Klein–Gordon levels of a spinless particle in an inverse cube root, from both sides

In the continuum in two dimensions (ħ = c = 1, unit mass), (E − V)²ψ = (1 − ∇²)ψ with V = −1/r^(1/3). Bound the lowest positive E for m = 0, |m| = 1 and |m| = 2. Errors are relative to the binding energy 1 − E.

Bounds are rounded outwards (lower ones down, upper ones up). Errors come from the printed numbers.

In each sector, and for any φ(r), completing a square gives 1 − ∇² ≥ M = 1 + φ′ + (2|m| + 1)φ/r − φ². A solution needs (E − V)² ≥ M somewhere, and V ≤ 0, so E ≥ inf L with L = V + √M. From above, a trial energy E < 1 is at or above the level once ⟨(E − V)²⟩ ≥ 1 + ⟨p²⟩ in some state, so any reduced radial function u gives E ≤ ⟨V⟩ + √(1 + ⟨p²⟩ − ⟨V²⟩ + ⟨V⟩²). From a simple start, and with coefficients from convex optimization, each step adds the term that does best and can be rounded and proved in interval arithmetic, with near ties going to the shorter formula. A few of the others, picked by rank, are compared with it, using unrounded and uncertified optima. The tables give L at a few radii, the lower bound's error, and the time to round and prove it. Errors are measured from the middle of a validated node count's interval.

Take m = 0.
1. With φ = 0.7, M = 0.7/r + 0.51 and L ≥ 0.099, tightest at r ≈ 0.88.
2. Adding r/(0.5 + r) removes 89% of the error. That gain would be 96% as large with 1/(1 + r) and 39% with 1/(5 + r). With φ = 0.31 + 0.465r/(0.5 + r), M = 0.31/r + 0.9039 + 0.93/(0.5 + r) − 0.2883r/(0.5 + r) − 0.465r/(0.5 + r)² − 0.216225r²/(0.5 + r)² and L ≥ 0.1566, tightest at r ≈ 0.15 and 1.2.
3. Adding e^(−2r) removes 61% of the error. That gain would be 90% as large with r e^(−r) and 27% with 1/(1 + r). With φ = 0.12 + 0.719r/(0.5 + r) + 0.171e^(−2r), M = 0.12/r + 0.9856 + 1.438/(0.5 + r) − 0.17256r/(0.5 + r) − 0.719r/(0.5 + r)² − 0.516961r²/(0.5 + r)² + 0.171e^(−2r)/r − 0.38304e^(−2r) − 0.245898r e^(−2r)/(0.5 + r) − 0.029241e^(−4r) and L ≥ 0.1611, tightest at r ≈ 0.85.
4. Adding e^(−20r) removes 69% of the error. That gain would be 81% as large with r/√(0.0025 + r²) and 1.2% with r/(5 + r). With φ = 0.12 + 0.7156r/(0.5 + r) + 0.1554e^(−2r) − 0.096e^(−20r), φ′ + φ/r = 0.12/r + 2.8624(1 + r)/(1 + 2r)² + 0.1554(1/r − 2)e^(−2r) + 0.096(20 − 1/r)e^(−20r) and L ≥ 0.16311, tightest at r ≈ 0.23, 0.86 and 2.3.
A node count gives 0.164033 < E < 0.164034.
step | L(0.08) | L(0.42) | L(1.1) | L(2.2) | L(4) | error | time
1 | 0.722 | 0.140 | 0.102 | 0.141 | 0.198 | 7.8% | 10 ms
2 | 0.1748 | 0.1632 | 0.1568 | 0.1641 | 0.1880 | 0.89% | 60 ms
3 | 0.1702 | 0.1639 | 0.1614 | 0.1616 | 0.1645 | 0.35% | 0.2 s
4 | 0.17383 | 0.16411 | 0.16328 | 0.16316 | 0.16681 | 0.11% | 0.3 s
u = √r e^(−0.64r) has ⟨p²⟩ = 0.4096, ⟨V⟩ ≈ −0.980171 and ⟨V²⟩ ≈ 1.052725, so the root is about 1.147872 and E ≤ 0.1678 (0.45%). u = √r e^(−0.7√(r² + 0.16)) has ⟨p²⟩ ≈ 0.404981, ⟨V⟩ ≈ −0.985008 and ⟨V²⟩ ≈ 1.053290, so the root is about 1.149753 and E ≤ 0.16475 (0.086%). The Schrödinger level, near 0.2109 with its rest mass, is too high by about 5.6%.

Take |m| = 1.
1. With φ = 0.5, M = 1.5/r + 0.75 and L ≥ 0.424, tightest at r ≈ 2.8.
2. Adding r/(2 + r) removes 95% of the error. That gain would be 93% as large with r/√(25 + r²). With φ = 0.225 + 0.439r/(2 + r), M = 0.675/r + 0.949375 + 1.756/(2 + r) − 0.19755r/(2 + r) − 0.439r/(2 + r)² − 0.192721r²/(2 + r)² and L ≥ 0.43992, tightest at r ≈ 3.9.
3. Adding e^(−0.5r) removes 82% of the error. That gain would be 91% as large with r/(25 + r²). With φ = 0.06 + 0.6594r/(2 + r) + 0.1497e^(−0.5r), M = 0.18/r + 0.9964 + 2.6376/(2 + r) − 0.079128r/(2 + r) + 0.4491e^(−0.5r)/r − 0.092814e^(−0.5r) − 0.6594r/(2 + r)² − 0.43480836r²/(2 + r)² − 0.19742436r e^(−0.5r)/(2 + r) − 0.02241009e^(−r) and L ≥ 0.4406, tightest at r ≈ 3.5 and 7.6.
A node count gives 0.440753 < E < 0.440754.
step | L(0.8) | L(1.9) | L(3.4) | L(5.4) | L(9) | error | time
1 | 0.543 | 0.433 | 0.426 | 0.444 | 0.477 | 3.0% | 20 ms
2 | 0.44044 | 0.44084 | 0.44001 | 0.44075 | 0.44700 | 0.15% | 70 ms
3 | 0.44075 | 0.44093 | 0.44060 | 0.44067 | 0.44069 | 0.027% | 0.1 s
u = r^(3/2) e^(−0.5r) has ⟨p²⟩ = 1/4 = 0.25, ⟨V⟩ ≈ −0.66870 and ⟨V²⟩ ≈ 0.46303, so the root is about 1.11091 and E ≤ 0.4423 (0.28%). u = r^1.74 e^(−0.582r) has ⟨p²⟩ ≈ 0.254326, ⟨V⟩ ≈ −0.672746 and ⟨V²⟩ ≈ 0.466522, so the root is about 1.113729 and E ≤ 0.44099 (0.042%).

Take |m| = 2.
1. With φ = 0.46, M = 2.3/r + 0.7884 and L ≥ 0.5319, tightest at r ≈ 5.6.
2. Adding r/(5 + r) removes 98% of the error. That gain would be 97% as large with e^(−0.2r). With φ = 0.228 + 0.408r/(5 + r), M = 1.14/r + 0.948016 + 2.448/(5 + r) − 0.186048r/(5 + r) − 0.408r/(5 + r)² − 0.166464r²/(5 + r)² and L ≥ 0.54016, tightest at r ≈ 3.4 and 7.7.
3. Adding r e^(−0.5r) removes 78% of the error. That gain would be 76% as large with e^(−0.2r). With φ = 0.195 + 0.4577r/(5 + r) + 0.019r e^(−0.5r), M = 0.975/r + 0.961975 + 2.7462/(5 + r) − 0.178503r/(5 + r) + 0.114e^(−0.5r) − 0.01691r e^(−0.5r) − 0.4577r/(5 + r)² − 0.20948929r²/(5 + r)² − 0.0173926r²e^(−0.5r)/(5 + r) − 0.000361r²e^(−r) and L ≥ 0.540304, tightest at r ≈ 4.5 and 10.
A node count gives 0.5403438 < E < 0.5403439.
step | L(2) | L(3.9) | L(6) | L(8.7) | L(10) | error | time
1 | 0.5986 | 0.5386 | 0.5321 | 0.5398 | 0.5450 | 1.8% | 10 ms
2 | 0.54209 | 0.54020 | 0.54024 | 0.54021 | 0.54036 | 0.040% | 90 ms
3 | 0.540710 | 0.540307 | 0.540320 | 0.540320 | 0.540306 | 0.0087% | 0.2 s
u = r^(5/2) e^(−0.45r) has ⟨p²⟩ = 81/400 = 0.2025, ⟨V⟩ ≈ −0.552366 and ⟨V²⟩ ≈ 0.311725, so the root is about 1.093564 and E ≤ 0.54120 (0.19%). u = r^(5/2) e^(−0.513√(r² + 9)) has ⟨p²⟩ ≈ 0.2042638, ⟨V⟩ ≈ −0.5544589 and ⟨V²⟩ ≈ 0.3129498, so the root is about 1.0948692 and E ≤ 0.540411 (0.015%).

Without the node counts, the best bounds above put the steps from one of these levels to the next between 0.2758 and 0.2779, and between 0.09931 and 0.09982.